Raising a lower bound a few Pauli strings at a time: one C–H σ bond and one lone pair of methylketene with its C2–H8 bond stretched to 1.25 Å

Methylketene (C₃H₄O, SMILES CC=C=O, with its heavy atoms numbered from the left), with its C2–H8 bond stretched from 1.08 to 1.25 Å. We keep 4 electrons in 3 localized RHF/cc-pVDZ orbitals, and freeze the other 26. Filled in the mean field: 1 = p(O), 2 = σ(C2–H8). Empty: 3 = σ*(C2–H8).

Let a_p and b_p remove an up and a down electron from orbital p, and E_pq = a_p†a_q + b_p†b_q. Then H = Σ h_pq E_pq + ½ Σ (pq|rs) (E_pq E_rs − δ_qr E_ps) is defined by these rounded integrals, with h_pq = h_qp and (pq|rs) = (qp|rs) = (rs|pq). Any others are set to zero. That can drop small repulsion integrals, apart from their mean field, which we add to h. With that and the rounding, this H is only a model of the active space. Energies are in millihartree.
h11 = −1670, h22 = −1655, h33 = −956, h23 = −61
(11|11) = 707, (11|22) = 198, (11|33) = 193, (22|22) = 626, (22|33) = 598, (33|33) = 620
(23|23) = 154
(11|23) = 25, (22|23) = 11, (33|23) = −2

Number the spin orbitals so that c_p = a_p and c_(p+3) = b_p. The Jordan–Wigner transformation gives each a qubit, with c_j = Z_1⋯Z_(j−1)(X_j + iY_j)/2, so that its occupation is (1 − Z_j)/2. Then H is the average of this sum and its image under the exchange of up and down, j ↔ j + 3:
−2880.75 + 925.5 Z1 + 623 Z2 − 68 Z3 − 31.5 Y2Y3 − 31.5 X2X3 + 99 Z1Z2 + 96.5 Z1Z3 + 176.75 Z1Z4 + 99 Z1Z5 + 96.5 Z1Z6 + 222 Z2Z3 + 156.5 Z2Z5 + 299 Z2Z6 + 155 Z3Z6 − 12.5 Z1Y2Y3 − 12.5 Z1X2X3 − 12.5 Z1Y5Y6 − 12.5 Z1X5X6 − 5.5 Y2Y3Z5 − 5.5 X2X3Z5 + Y2Y3Z6 + X2X3Z6 + 38.5 Y2Y3Y5Y6 + 77 Y2Y3X5X6 + 38.5 X2X3X5X6

E₀ is the lowest energy of this finite-basis H for N↑ = 2 up and N↓ = 2 down electrons. ⟨H⟩ is linear in the moments, the expectation values of Pauli strings. As H is real, we can take the state to be real. Then strings with an odd number of Y's have moment zero, and so do those that change N↑ by an odd number. We also average the state over the exchange, so that images have the same moment. Minimizing ⟨H⟩ over all values of the moments that meet a chosen set of necessary conditions is a semidefinite program, and gives a lower bound (the moment or sum-of-squares hierarchy, or bootstrap).

The conditions that we impose are:
- Box bounds: every moment is within ±1.
- The square O†O has ⟨O†O⟩ ≥ 0 for every real combination O of the operators in a chosen basis, so that their moment matrix ⟨A†B⟩ is positive semidefinite. The basis can hold 1 and any string that is quadratic in the fermions: a single Z, or X or Y on each of two qubits with Z's between them, times i if it has one Y. The matrix has two blocks: mixed, for those that change N↑ by one, and same-spin, for the others. A moment enters the program when it first appears in H or in a condition, so a larger basis can bring new unknowns. So we test a candidate on the known part of its matrix, leaving out the operators whose products with it are new moments.
- Sum rules: ⟨(2N↑ − 4)P⟩ = ⟨(2N↓ − 4)P⟩ = 0 for every operator P that the basis can hold, where 2N↑ = 3 − Z1 − Z2 − Z3 and 2N↓ = 3 − Z4 − Z5 − Z6.

This H is small enough to diagonalize, so we do that first. To make a trial state, we take the main kets of the exact lowest state, and optimize and round their amplitudes. This trial state, which we don't normalize, gives an upper bound. Its kets give the qubits in order, with Z = 1 on 0 and Z = −1 on 1.
ψ = 100|110110⟩ − 11|101101⟩
Its energy is U ≈ −4542.072, and its correlation energy, counted from its first ket, is 17.1. By the gap we mean U minus the lower bound, and by a gain or loss a rise or fall of the lower bound. We also use E₀ to judge our progress and decide when to stop.

We start with these operators in the basis:
Block same-spin: 1
The bound is then −5203.

At each step we look for single operators or small groups that would rule out the current minimizer, and shortlist them, mainly by cheap estimates that use ψ. We try each candidate by solving again, and keep the one that raises the bound most per operator. Those that we show or work through are picked afterwards: the winner, and a sample that favours large gains and violations. Choices are made before rounding, and ties or very near ties are broken arbitrarily. Gains, losses and computed bounds follow from the rounded gaps, so a very small gain or loss shows as zero. Moments, matrix entries, weights and other diagnostics are each rounded from unrounded values, so they can disagree in the last digits, or show as zero when small. Numbers are computed in floating point unless they are called proved. Proved bounds are rounded outwards, and the windows between them come from the printed numbers, as do percentages. By the minimizer we mean the optimal moments, taken near their analytic centre if they aren't unique.

The dual solution is a certificate: it writes ⟨H⟩ as the bound plus nonnegative terms, such as weighted squares. A term's slack is its value in ψ, so the slacks add up to the gap and show where the bound, or ψ, falls short. In a tight certificate, an operator's square can therefore have a large weight only if the operator nearly annihilates ψ. A certificate's split into squares isn't unique, so squares that we quote in different places can come from different splits. In tables, O combines the new operators, and perhaps some already in the basis, so that its square has a negative average at the minimizer.

Step 1. The gap is 661. We try 22 candidates, and show 7.
Terms with most slack, taking at most one from each block: 120(1 + ⟨Z3Z6⟩) has 241; 60(1 − ⟨Z1Z6⟩) has 119; 54(1 + ⟨Z1Z4⟩) has 109.
The off-diagonal moments that lower the minimizer's energy most, relative to ψ, are ⟨Y2Y3X5X6⟩ = −1 (−0.22 in ψ; coefficient 77 in ⟨H⟩, counting every term with this moment), ⟨Y2Y3⟩ = 1 (0.00 in ψ; coefficient −31.5 in ⟨H⟩) and ⟨X2X3⟩ = 1 (0.00 in ψ; coefficient −31.5 in ⟨H⟩).
add | O | ⟨O†O⟩ | in ψ | gain
Y2Y3, Z3, Z4 | Z4 − 0.8 Y2Y3 − 0.8 Z3 + 1 | −5.1 | 1.3 | 479
Y2Y3, Z3, Z6 | Z6 + 0.8 Y2Y3 + 0.8 Z3 − 1 | −5.1 | 1.4 | 371
X2X3, Z3, Z6 | Z6 + 0.8 X2X3 + 0.8 Z3 − 1 | −5.1 | 1.4 | 371
Z3, Z4, Z6 | Z3 − 0.6 Z4 + 0.6 Z6 − 1 | −3.4 | 1.5 | 470
Z3, Z6 | Z3 + Z6 − 1 | −3.0 | 1.1 | 343
iY3Z4Z5X6, Y3Z4Z5Y6, X3Z4Z5X6 | iY3Z4Z5X6 − Y3Z4Z5Y6 + X3Z4Z5X6 | −3.0 | 1.1 | 343
iY3Z4Z5X6, X3Z4Z5X6, iX3Z4Z5Y6 | iY3Z4Z5X6 + X3Z4Z5X6 + iX3Z4Z5Y6 | −3.0 | 1.1 | 343
We keep Z3 and Z6. To see why Z3 and the constant go together, note that Z3|110110⟩ = |110110⟩. So this ket of ψ is annihilated by Z3 − 1. Its square averages to 0.048 in ψ, against 1.0 for Z3 alone. The new certificate has Z3 in the square of Z3 + Z6 − 1, with weight 114.

Step 2. The gap is 318. We try 23 candidates.
Off the diagonal, the energy is lowered most by ⟨Y2Y3X5X6⟩ = −1 (−0.22 in ψ; coefficient 77 in ⟨H⟩), ⟨Y2Y3⟩ = 1 (0.00 in ψ; coefficient −31.5 in ⟨H⟩), ⟨X2X3⟩ = 1 (0.00 in ψ; coefficient −31.5 in ⟨H⟩) and ⟨Y2Y3Y5Y6⟩ = −1 (−0.22 in ψ; coefficient 38.5 in ⟨H⟩).
As a check, we then solve for each operator not yet in block same-spin, with these gains: Z1 → 127; iY1X2 → 0; Y1Y2 → 0; iY1Z2X3 → 0; Y1Z2Y3 → 0; X1X2 → 0; iX1Y2 → 0; X1Z2X3 → 0; iX1Z2Y3 → 0; Z2 → 127; iY2X3 → 25; Y2Y3 → 28; X2X3 → 28; iX2Y3 → 25; Z4 → 127; iY4X5 → 0; Y4Y5 → 0; iY4Z5X6 → 0; Y4Z5Y6 → 0; X4X5 → 0; iX4Y5 → 0; X4Z5X6 → 0; iX4Z5Y6 → 0; Z5 → 127; iY5X6 → 25; Y5Y6 → 28; X5X6 → 28; iX5Y6 → 25.
The best of these is also the best of our candidates. We keep Z1. Note that Z1|110110⟩ = −|110110⟩. So this ket of ψ is annihilated by Z1 + 1. Its square averages to 0 in ψ, against 1.0 for Z1 alone. The new certificate has Z1 in the square of Z1 − 0.78 Z6 + 0.04 Z3 + 1.74, with weight 136.

Step 3. The gap is 190.9. We try 22 candidates, and show 10.
Terms with most slack: 77(1 + ⟨Y2Y3X5X6⟩) has 60; 39(1 + ⟨Y2Y3Y5Y6⟩) has 30.
(a) The minimizer has ⟨Y2Y3⟩ = 1 (0.00 in ψ; coefficient −31.5 in ⟨H⟩), ⟨Y2Y3Z6⟩ = −1 (0.00 in ψ; coefficient 1 in ⟨H⟩) and ⟨Z3⟩ = 1. For O = Y2Y3 + Z6 − 1,
⟨O†O⟩ = 3 + 2⟨Y2Y3Z6⟩ − 2⟨Y2Y3⟩ − 2⟨Z3⟩ = 3.00 − 2.00 − 2.00 − 2.00 = −3.00, against 1.0 in ψ.
Adding Y2Y3 would constrain ⟨Y2Y3Z6⟩, ⟨Y2Y3⟩ and ⟨Z1Y2Y3⟩, whose box-bound terms have slack 9 + 5 + 5 = 19. It gains 33.0.
(b) The minimizer has ⟨X2X3⟩ = 1 (0.00 in ψ; coefficient −31.5 in ⟨H⟩) and ⟨X2X3Z6⟩ = −1 (0.00 in ψ; coefficient 1 in ⟨H⟩). For O = X2X3 + Z6 − 1,
⟨O†O⟩ = 3 + 2⟨X2X3Z6⟩ − 2⟨X2X3⟩ − 2⟨Z3⟩ = 3.00 − 2.00 − 2.00 − 2.00 = −3.00, against 1.0 in ψ.
Adding X2X3 would constrain ⟨X2X3Z6⟩, ⟨X2X3⟩ and ⟨Z1X2X3⟩, whose box-bound terms have slack 9 + 5 + 5 = 19. It gains 33.0.
Gains from other candidates: Z2, Y5Y6 and X5X6 → 51.7; Y2Y3, X2X3 and Z4 → 53.5; iX2Y3 → 25.8; Y5Y6 → 40.0; X5X6 → 40.0; iX5Y6 → 26.1; X2Z3Z4X5, Y3Z4Z5Y6 and X3Z4X5 → 12.3; iX2Z3Z4Z5Y6, iY3Z4X5 and iY3Z4Z5X6 → 12.3.
We keep Y5Y6.

Step 4. The gap is 150.9. We try 22 candidates, and show 7.
(a) The minimizer has ⟨Z1X5X6⟩ = 1 (0.00 in ψ; coefficient −12.5 in ⟨H⟩), ⟨Y2Y3X5X6⟩ = −1 (−0.22 in ψ; coefficient 77 in ⟨H⟩), ⟨Z2⟩ = −1.00 and ⟨Z1Y2Y3⟩ = −0.04. For O = X2X3 − 0.6 iY2X3 − 0.6 Z4 + 0.6 Y5Y6,
⟨O†O⟩ = 2.08 + 1.2⟨Z2⟩ − 1.2⟨Z1X5X6⟩ + 1.2⟨Y2Y3X5X6⟩ − 0.72⟨Z1Y2Y3⟩ = 2.08 − 1.20 − 1.20 − 1.20 + 0.03 = −1.49, against 0.65 in ψ.
Adding iY2X3, X2X3 and Z4 would constrain ⟨Y2Y3X5X6⟩, ⟨Z1X5X6⟩ and ⟨X2X3Z6⟩, whose box-bound terms have slack 60 + 7 + 7 = 74. They gain 86.3, and separately they gain 0.2, 6.9 and 0.1.
(b) For O = iX3Z4Y5 + 0.7 iY2Z3Z4Z5X6 − 0.7 X3Z4X5,
⟨O†O⟩ = 1.98 + 1.4⟨Y2Y3X5X6⟩ + 1.4⟨Z2⟩ = 1.98 − 1.40 − 1.40 = −0.82, against 0.31 in ψ.
Adding iY2Z3Z4Z5X6, X3Z4X5 and iX3Z4Y5 would constrain ⟨Y2Y3X5X6⟩, whose box-bound term has slack 60. They gain 65.5.
Gains from other candidates: X2X3 → 6.9; X5X6 → 11.7; iY2Z3Z4X5, Y2Z3Z4Y5 and X3Z4Z5X6 → 65.5; Y2Z3Z4Y5, X3Z4Z5X6 and iX3Z4Z5Y6 → 60.0; iY2Z3Z4Z5X6, X2Z3Z4Z5X6 and iX3Z4Y5 → 65.5.
We keep iY2X3, X2X3 and Z4. Note that iY2X3|110110⟩ = X2X3|110110⟩. So this ket of ψ is annihilated by iY2X3 − X2X3. Its square averages to 0.048 in ψ, against 1.0 for iY2X3 alone. The new certificate has iY2X3 in the square of X2X3 − 0.99 iY2X3 + 0.12 Y5Y6 − 0.19 + …, with weight 319.

Step 5. The gap is 64.6. We try 22 candidates, and show 8.
Terms with most slack: 39(1 + ⟨Y2Y3Y5Y6⟩) has 30; 39(1 + ⟨X2X3X5X6⟩) has 30.
Off the diagonal, the energy is lowered most by ⟨Y2Y3Y5Y6⟩ = −1 (−0.22 in ψ; coefficient 38.5 in ⟨H⟩) and ⟨X2X3X5X6⟩ = −1 (−0.22 in ψ; coefficient 38.5 in ⟨H⟩).
The minimizer has ⟨Y2Y3Y5Y6⟩ = −1 (−0.22 in ψ; coefficient 38.5 in ⟨H⟩) and ⟨Z3⟩ = 0.99. For O = iX3Z4Z5Y6 + 0.7 iY2Z3Z4X5 − 0.7 Y3Z4Z5Y6,
⟨O†O⟩ = 1.98 + 1.4⟨Y2Y3Y5Y6⟩ − 1.4⟨Z3⟩ = 1.98 − 1.40 − 1.39 = −0.81, against 0.31 in ψ.
Adding iY2Z3Z4X5, Y3Z4Z5Y6 and iX3Z4Z5Y6 would constrain ⟨Y2Y3Y5Y6⟩, whose box-bound term has slack 30. They gain 32.7.
Other candidates:
add | O | ⟨O†O⟩ | in ψ | gain
Y2Y3 | Y2Y3 − 0.7 iY2X3 + 0.7 Y5Y6 | −0.81 | 0.31 | 32.8
Y2Y3, X5X6 | Y2Y3 − X2X3 + Y5Y6 − X5X6 | −3.5 | 0 | 63.3
X5X6 | X2X3 − 0.7 iY2X3 + 0.7 X5X6 | −0.81 | 0.31 | 32.8
iY2Z3Z4X5, X2Z3Z4X5, iX3Z4Z5Y6 | iY2Z3Z4X5 − 0.7 X2Z3Z4X5 + 0.7 iX3Z4Z5Y6 | −0.81 | 0.31 | 32.7
iY2Z3Z4Z5X6, X2Z3Z4Z5X6, Y3Z4Y5 | X2Z3Z4Z5X6 − 0.7 iY2Z3Z4Z5X6 − 0.7 Y3Z4Y5 | −0.81 | 0.31 | 32.7
Y2Z3Z4Z5Y6, X3Z4X5, iX3Z4Y5 | X3Z4X5 − 0.7 Y2Z3Z4Z5Y6 − 0.7 iX3Z4Y5 | −0.81 | 0.31 | 32.7
iX2Z3Z4Y5, iY3Z4Z5X6, X3Z4Z5X6 | iY3Z4Z5X6 + 0.7 iX2Z3Z4Y5 + 0.7 X3Z4Z5X6 | −0.81 | 0.31 | 32.7
We keep Y2Y3. Note that Y2Y3|110110⟩ = iY2X3|110110⟩. So this ket of ψ is annihilated by Y2Y3 − iY2X3. Its square averages to 0.048 in ψ, against 1.0 for Y2Y3 alone. The new certificate has Y2Y3 in the square of iY2X3 − 0.62 Y2Y3 − 0.39 X2X3 − 0.18 Y5Y6 + …, with weight 171, and its cross terms with Y2Y3 supply all of the coefficient 38.5 of ⟨Y2Y3Y5Y6⟩ in ⟨H⟩.

Step 6. The gap is 31.8. We try 21 candidates, and show 7.
Terms with most slack: 39(1 + ⟨X2X3X5X6⟩) has 30.
(a) The minimizer has ⟨X2X3X5X6⟩ = −1 (−0.22 in ψ; coefficient 38.5 in ⟨H⟩) and ⟨Z2⟩ = −0.98. For O = Y3Z4Y5 − 0.7 X2Z3Z4Z5X6 + 0.7 iY3Z4X5,
⟨O†O⟩ = 1.98 + 1.4⟨X2X3X5X6⟩ + 1.4⟨Z2⟩ = 1.98 − 1.40 − 1.37 = −0.79, against 0.31 in ψ.
Adding X2Z3Z4Z5X6, iY3Z4X5 and Y3Z4Y5 would constrain ⟨X2X3X5X6⟩, whose box-bound term has slack 30.1. They gain 30.5.
(b) For O = X2X3 − 0.7 iY2X3 + 0.7 X5X6,
⟨O†O⟩ = 1.98 + 1.4⟨Z2⟩ + 1.4⟨X2X3X5X6⟩ = 1.98 − 1.37 − 1.40 = −0.79, against 0.31 in ψ.
Adding X5X6 would constrain ⟨X2X3X5X6⟩, whose box-bound term has slack 30.1. It gains 30.5.
Gains from other candidates: Y2Z3Z4Y5, iX2Z3Z4Y5 and iY3Z4Z5X6 → 30.5; iY2Z3Z4Z5X6, X2Z3Z4Z5X6 and Y3Z4Y5 → 30.5; X2Z3Z4X5, iX2Z3Z4Y5 and iY3Z4Z5X6 → 30.5; iX2Z3Z4Y5, iY3Z4Z5X6 and Y3Z4Z5Y6 → 30.5; X2Z3Z4Z5X6, Y3Z4Y5 and iX3Z4Y5 → 30.5.
We keep X5X6. Note that X5X6|110110⟩ = Y5Y6|110110⟩. So this ket of ψ is annihilated by X5X6 − Y5Y6. Its square averages to 0 in ψ, against 1.0 for X5X6 alone. The new certificate has X5X6 in the square of X5X6 − 0.94 Y5Y6 + 0.57 X2X3 − 0.33 Y2Y3 + …, with weight 34, and its cross terms with X5X6 supply all of the coefficient 38.5 of ⟨X2X3X5X6⟩ in ⟨H⟩.

Step 7. The gap is 1.289.
Terms with most slack: the square of Z3 + Z6 − 0.92 iY2X3 − 1.02 + … with weight 6.3 has 1.18.
We find no single operator or small group that rules out the minimizer.
A larger group can help where its members can't. So when progress is slow, we may also add many of a block's operators at once, and repeatedly drop those that the certificate needs least. Of the groups along the way that are small enough for one step (never over 14) and keep over 15% of the gain that the pruning starts with, we take the one that gains most per operator. Blocks that lack fewer than four operators are left out. A dash means that the operators added gain too little to be worth pruning, or that pruning left no such group.
block | missing operators | gain from all | group left by pruning | its gain | per operator
same-spin | 21 | 0.000 | – | – | –
mixed | 36 | 1.283 | iY1Z2Z3X4, Y1Z2Z3Y4, X1Z2Z3X4, iX1Z2Z3Y4, iY2Z3Z4X5, X2Z3Z4X5, iX2Z3Z4Y5, X2Z3Z4Z5X6, iX2Z3Z4Z5Y6, Y3Z4Y5, iX3Z4Y5, iX3Z4Z5Y6 | 1.283 | 0.107
We keep iY1Z2Z3X4, Y1Z2Z3Y4, X1Z2Z3X4, iX1Z2Z3Y4, iY2Z3Z4X5, X2Z3Z4X5, iX2Z3Z4Y5, X2Z3Z4Z5X6, iX2Z3Z4Z5Y6, Y3Z4Y5, iX3Z4Y5 and iX3Z4Z5Y6.

With 21 operators added, the bound is −4542.078 and the gap is 0.006. We stop here, because little is left to gain in this way.

Putting every allowed operator into the basis would leave a gap of 0.006.

A cheaper search takes the candidate with the highest score per operator at each step, without trying the others. Let −v be the lowest eigenvalue that the candidate's block would have at the minimizer, and s the average in ψ of that eigenvector's square. From the same start, each score picks up to 21 operators, and stops sooner if it finds no candidate that fits. These are its picks, and the gap after each:
By the violation v: Z1, Y5Y6 and Z6 → 182.4; Z2 → 150.9; X5X6 → 139.2; iY2X3 and X2X3 → 41.4; Y2Y3 → 17.37; Z5 → 1.289.
By the relative violation v/(v + s): Z1 and Z4 → 215.9; Y2Y3 → 201.9; X2X3 → 187.9; Z5 → 162.4; Z2 → 137.4; iY2X3 → 136.9; Y5Y6 → 31.8; X5X6 → 1.289.
By their product v²/(v + s): Z1, Y5Y6 and Z6 → 182.4; Z2 → 150.9; X5X6 → 139.2; Y2Y3, iY5X6 and iX5Y6 → 41.3; X2X3 → 16.71; Z5 → 1.289.
The search above, which also added many operators at once and pruned them, left 0.006 after 21 operators.

For a proof in whole numbers, we take the conditions that we chose, and leave out operators or split blocks wherever that loses little. We then search for whole numbers near their sum-of-squares certificate for 100⟨H⟩, by lattice reduction and simulated annealing, having found nothing good enough for 40⟨H⟩. Each Gram matrix W below is given by its lower triangle. It is positive semidefinite, since in Gaussian elimination no pivot is negative, and a zero pivot has only zeros beside it, and so Σ W_AB ⟨A†B⟩ ≥ 0.

X2X3: 17508
iY2X3: −17075 16653
1: −3644 3573 14165
Z4: −3656 3585 14103 14048
Z3: 3051 −2981 −3371 −3357 1223
Z6: −2981 2913 3267 3260 −1184 1153
Y5Y6: 3850 −3755 −800 −803 675 −660 847
Pivots: 17508, 0.29, 12151, 6.1, 119, 0.29, 0.02

iX1Z2Z3Y4: 43036
X1Z2Z3X4: −21532 11325
Y1Z2Z3Y4: 21504 −10207 11297
Pivots: 43036, 552, 0

X2Z3Z4X5: 12543
iY2Z3Z4X5: −8565 6493
Y3Z4Y5: −3306 1404 2978
iX3Z4Y5: 3392 −1621 −2611 2330
X2Z3Z4Z5X6: −186 943 −1925 1499 2125
iX2Z3Z4Y5: −4290 2282 1978 −1850 −748 2118
iX2Z3Z4Z5Y6: −920 1271 −1311 957 1745 −325 1492
iX3Z4Z5Y6: −2812 1925 734 −754 46 957 209 631
Pivots: 12543, 644, 976, 13, 5.5, 0.11, 0.005, 0.03

Sum rules: (2N↑ − 4)(21590 + 2549 Z1 − 12449 Z2 − 4778 iY2X3 − 356 Y2Y3 + 1250 X2X3 − 5679 Z3 + 1681 Z4 − 11581 Z5 + 1250 Y5Y6 − 6062 X5X6 − 18045 Z6)
Subtract the averages of all these from 100⟨H⟩. For example, these coefficients of 100⟨H⟩ split as follows:
⟨Y2Y3⟩: −3150 = 4362 (same-spin) − 1840 (mixed) − 5672 (sum rules)
⟨X2X3⟩: −3150 = −7288 (same-spin) − 5452 (mixed) + 9590 (sum rules)
⟨Z1Y2Y3⟩: −1250 = −1606 (same-spin) + 356 (sum rules)
⟨Z1X2X3⟩: −1250 = −1250 (sum rules)
⟨Y2Y3Y5Y6⟩: 3850 = 3850 (mixed)
⟨Y2Y3X5X6⟩: 7700 = 7700 (same-spin)
⟨X2X3X5X6⟩: 3850 = 3850 (mixed)
The remainder is −444029 + 4092⟨Z1⟩ − 14⟨Z3⟩ − 1058⟨Z1Z4⟩ + 4072⟨Z2Z3⟩ − 495⟨Z2Z5⟩ + 274⟨Z2Z6⟩ − 177⟨Z3Z6⟩, which by the box bounds is at least −454211.
So E₀ ≥ −454211/100. The computed bound was −4542.078, so this shorter proof gives up 0.032.

With the trial state, we have proved −4542.110 ≤ E₀ ≤ −4542.072, a window of 0.038, or 0.22% of ψ's correlation energy. Our earlier diagonalization gave E₀ ≈ −4542.078, so the lower bound is off by 0.032 and the upper by 0.006.